A decomino in the magnetic field B = 2

· · ■ · ·
■ ■ ■ ■ ·
■ ■ ■ ■ ■

These unit squares have the origin at the picture's lower left corner. Bound the lowest eigenvalue λ₁ of the continuum (−i∇ − A)², with curl A = B and hard walls.

Bounds, including that on |A|, are rounded outwards (lower ones down, upper ones up). Percentages come from the printed bounds.

The flux is 2×10/2π = 3.18 quanta. Take A = B(−0.7y + 0.9, 0.3x − 0.8).

hull corner | A/B | squared
(0, 0) | (0.9, −0.8) | 1.45
(5, 0) | (0.9, 0.7) | 1.3
(5, 1) | (0.2, 0.7) | 0.53
(3, 3) | (−1.2, 0.1) | 1.45
(2, 3) | (−1.2, −0.2) | 1.48
(0, 2) | (−0.5, −0.8) | 0.89

So |A| ≤ 1.22B, and by the triangle inequality no √λₙ moves faster than 1.22 per unit of B. If the bound so carried for level n exceeds Ritz value n − 1, Lehmann–Goerisch restores tight lower bounds below n. Each step thus spends at least one level. At B = 0, where Lehmann–Goerisch starts the chain from Liu's bound on a higher level, 2.8649 ≤ λ₁ ≤ 2.8652. Each row carries one bound to the next field, checks it against the Ritz value below it, and encloses λ₁ there.

at the old B | new B | carried bound | Ritz | λ₁
λ₂₃ ≥ 40.13 | 0.16 | (√40.13 − 0.1952)² ≥ 37.69 | λ₂₂ ≤ 36.70 | 2.867 to 2.868
λ₂₂ ≥ 36.39 | 0.24 | (√36.39 − 0.0976)² ≥ 35.22 | λ₂₁ ≤ 34.55 | 2.871 to 2.872
λ₂₀ ≥ 33.96 | 0.32 | (√33.96 − 0.0976)² ≥ 32.83 | λ₁₉ ≤ 32.13 | 2.876 to 2.877
λ₁₉ ≥ 31.92 | 0.42 | (√31.92 − 0.122)² ≥ 30.55 | λ₁₈ ≤ 30.14 | 2.884 to 2.885
λ₁₈ ≥ 29.88 | 0.46 | (√29.88 − 0.0488)² ≥ 29.34 | λ₁₇ ≤ 28.96 | 2.888 to 2.889
λ₁₇ ≥ 28.79 | 0.58 | (√28.79 − 0.1464)² ≥ 27.24 | λ₁₆ ≤ 27.03 | 2.901 to 2.903
λ₁₆ ≥ 26.76 | 0.68 | (√26.76 − 0.122)² ≥ 25.51 | λ₁₅ ≤ 25.18 | 2.915 to 2.916
λ₁₅ ≥ 25.04 | 0.72 | (√25.04 − 0.0488)² ≥ 24.55 | λ₁₄ ≤ 24.30 | 2.921 to 2.923
λ₁₄ ≥ 24.09 | 0.82 | (√24.09 − 0.122)² ≥ 22.90 | λ₁₃ ≤ 22.56 | 2.938 to 2.939
λ₁₂ ≥ 22.10 | 0.96 | (√22.10 − 0.1708)² ≥ 20.52 | λ₁₁ ≤ 20.33 | 2.965 to 2.967
λ₁₁ ≥ 20.30 | 1.22 | (√20.30 − 0.3172)² ≥ 17.54 | λ₁₀ ≤ 17.33 | 3.027 to 3.028
λ₁₀ ≥ 17.29 | 1.3 | (√17.29 − 0.0976)² ≥ 16.48 | λ₉ ≤ 16.34 | 3.049 to 3.050
λ₉ ≥ 16.28 | 1.4 | (√16.28 − 0.122)² ≥ 15.31 | λ₈ ≤ 15.11 | 3.078 to 3.079
λ₈ ≥ 15.07 | 1.6 | (√15.07 − 0.244)² ≥ 13.23 | λ₇ ≤ 13.00 | 3.142 to 3.144
λ₇ ≥ 12.96 | 1.64 | (√12.96 − 0.0488)² ≥ 12.61 | λ₆ ≤ 12.54 | 3.156 to 3.157
λ₆ ≥ 12.45 | 1.82 | (√12.45 − 0.2196)² ≥ 10.94 | λ₅ ≤ 10.86 | 3.222 to 3.224
λ₅ ≥ 10.76 | 1.96 | (√10.76 − 0.1708)² ≥ 9.668 | λ₄ ≤ 9.500 | 3.278 to 3.280
λ₄ ≥ 9.441 | 2 | (√9.441 − 0.0488)² ≥ 9.143 | λ₃ ≤ 7.007 | 3.29541 to 3.29574

After 18 steps with 1331 quintic functions (9.1 s), 3.29541 ≤ λ₁ ≤ 3.29574, a width of 0.077% of the magnetic shift, which is about 3.29574 − 2.8649 = 0.43084. Also 4.780 ≤ λ₂ ≤ 4.781 and 7.004 ≤ λ₃ ≤ 7.007. The Landau bound λ₁ ≥ B reaches 61% of λ₁, and the diamagnetic bound, which is the field-free 2.8649, reaches 87%. Uncertified, the field-free state has the position covariance C ≈ [0.515, 0.011; 0.011, 0.153], so its shift B² det C/tr C ≈ 0.471 in the best linear gauge is 1.09 times the true one.